Bounds on the spin states of an octahedral d⁷ complex

The cluster has seven orbitals and 11 electrons, with model parameters in eV:
- ion A: orbitals xz, yz, xy, z² and x²−y² at ε = −18.6, with z² and x²−y² raised by 1; U = 4, J = 0.6
- ligand L: orbitals z² and x²−y² at ε = 0; no interaction
Each atom has Σ εᵢnᵢ + U Σ nᵢ↑nᵢ↓, plus Kanamori's (U − 5J/2)nᵢnⱼ − 2J Sᵢ·Sⱼ + J(c†ᵢ↑c†ᵢ↓cⱼ↓cⱼ↑ + h.c.) for each pair of its orbitals. The hopping −t Σσ (c†ᵢσ cⱼσ + h.c.) has t = 2.55 for A(z²)–L(z²) and A(x²−y²)–L(x²−y²). Ligand orbitals are named after the d orbitals whose symmetry they share.

E(S) is this finite model's lowest energy with total spin S, measured from −73.6 eV, the rounded minimum without hopping. Which spin is lowest, and how much of the Hilbert space does a proof need?

Bounds are rounded outwards (lower ones down, upper ones up, after a tiny safety margin that can shift even round values). Unless stated otherwise, differences and percentages come from the printed numbers.

Write n(s) for an atom with n electrons and spin s. The atomic multiplets used below are
- A: 7(3/2) at −73.6; 7(1/2) at −72.508, −70.8 and −68.692; 8(1) at −72.6 and −71.6; 8(0) at −71.4, −70.862, −69.4 and −66.938; 9(1/2) at −68.4 and −67.4; 10(0) at −62
- L: 0 for any filling

Sort the states of spin S into classes by the multiplet on each atom. If a state's parts have lengths xₖ, then ⟨H⟩ ≥ Σ fₖxₖ² − 2Σ τₖₗxₖxₗ, where fₖ is class k's atomic energy and τₖₗ, for l < k, is the norm of the hopping between two classes. So this comparison matrix's lowest eigenvalue bounds E(S) from below. H also conserves the parity of the electron count in each of {A(z²), L(z²)}, {A(x²−y²), L(x²−y²)}, A(xz), A(yz) and A(xy), so each parity sector can have its own matrix, and E(S) is at least the least of their bounds. Numerically a lowest state lies in (odd, even, even, even, even) for S = 1/2 and (odd, odd, odd, even, even) for S = 3/2. There the matrix has 11 classes for S = 1/2 and three classes for S = 3/2.

class | A L | f | τ to earlier rows, S = 1/2 | τ to earlier rows, S = 3/2 | x² at the bound, S = 1/2 | true weight
1 | 7(3/2) 4(0) | 0 | no such state | – | – | –
2 | 8(1) 3(1/2) | 1 | – | no such state | 0.273 | 0.324
3 | 7(1/2) 4(0) | 1.092 | 2.99 to 2 | no such state | 0.227 | 0.283
4 | 8(1) 3(1/2) | 2 | no such state | 3.61 to 1 | – | –
5 | 8(0) 3(1/2) | 2.2 | 2.44 to 3 | no such state | 0.166 | 0.140
6 | 8(0) 3(1/2) | 2.738 | 1.87 to 3 | no such state | 0.079 | 0.054
7 | 7(1/2) 4(0) | 2.8 | – | no such state | <10⁻⁵ | <10⁻⁵
8 | 8(0) 3(1/2) | 4.2 | 2.55 to 7 | no such state | <10⁻⁵ | <10⁻⁵
9 | 7(1/2) 4(0) | 4.908 | 0.887 to 2, 0.724 to 5, 0.537 to 6 | no such state | 0.011 | 0.006
10 | 9(1/2) 2(0) | 5.2 | 3.83 to 2, 2.55 to 5, 2.01 to 6 | no such state | 0.146 | 0.099
11 | 9(1/2) 2(1) | 5.2 | 1.27 to 2, 3.12 to 5, 2.01 to 6 | no such state | 0.078 | 0.079
12 | 9(1/2) 2(1) | 6.2 | no such state | 3.61 to 4 | – | –
13 | 8(0) 3(1/2) | 6.662 | 0.0497 to 3, 2.44 to 9, 0.907 to 10, 0.907 to 11 | no such state | 0.005 | 0.002
14 | 10(0) 1(1/2) | 11.6 | 3.12 to 10, 3.12 to 11 | no such state | 0.015 | 0.013

With their entries unrounded, the matrices' lowest eigenvalues are at least −5.388 and −3.305. Next, keep all states below a cut in f. Alone they give an upper bound. Keeping their coupling to the rest, whose own block is replaced by floors from its comparison matrix, gives a lower bound. For S = 1/2 the cuts keep 0, 50, 96 and 110 of 112 states. The last row is a verified diagonalization, and the others took 0.2 s in all.

method | E(1/2) | E(3/2)
classes by charge alone | ≥ −5.046 | ≥ −3.833
classes by multiplet | ≥ −5.388 | ≥ −3.305
classes by multiplet and parity | ≥ −5.388 | ≥ −3.305
cut at 1 eV | ≥ −5.388 | [−3.305, 0.001]
cut at 3 eV | [−5.388, −2.953] | [−3.305, −2.742]
cut at 6 eV | [−4.660, −4.441] | [−3.305, −2.742]
cut at 10 eV | [−4.660, −4.465] | [−3.305, −3.304]
all states | [−4.6599, −4.6598] | [−3.3043, −3.3042]

For S = 1/2 the multiplet bound in the sector shown misses the last row's upper end by 0.7282 eV, or 16% of |E(1/2)|, which measures the gain from hopping. Making the true state's couplings between classes all negative accounts for 7% of the unrounded slack; that part is interference around loops of classes. Finer classes needn't help: for S = 1/2, splitting the charge classes by multiplet lowers the bound. The ground state is a doublet, and the quartet is 1355.5 to 1355.7 meV higher. Given its upper bound, the rows down to classes by charge alone already exclude the other spin shown.

With every hopping scaled, the bound by multiplet and parity and a numerical eigenvector give these brackets.

factor | E(1/2) | E(3/2) | width/|E(1/2)|
0.25 | [−0.041, 0.009] | [−0.36301, −0.36300] | –
0.5 | [−1.623, −1.393] | [−1.18469, −1.18468] | 17%
1.5 | [−9.435, −8.185] | [−5.64920, −5.64919] | 15%
2 | [−13.588, −11.824] | [−8.08048, −8.08047] | 15%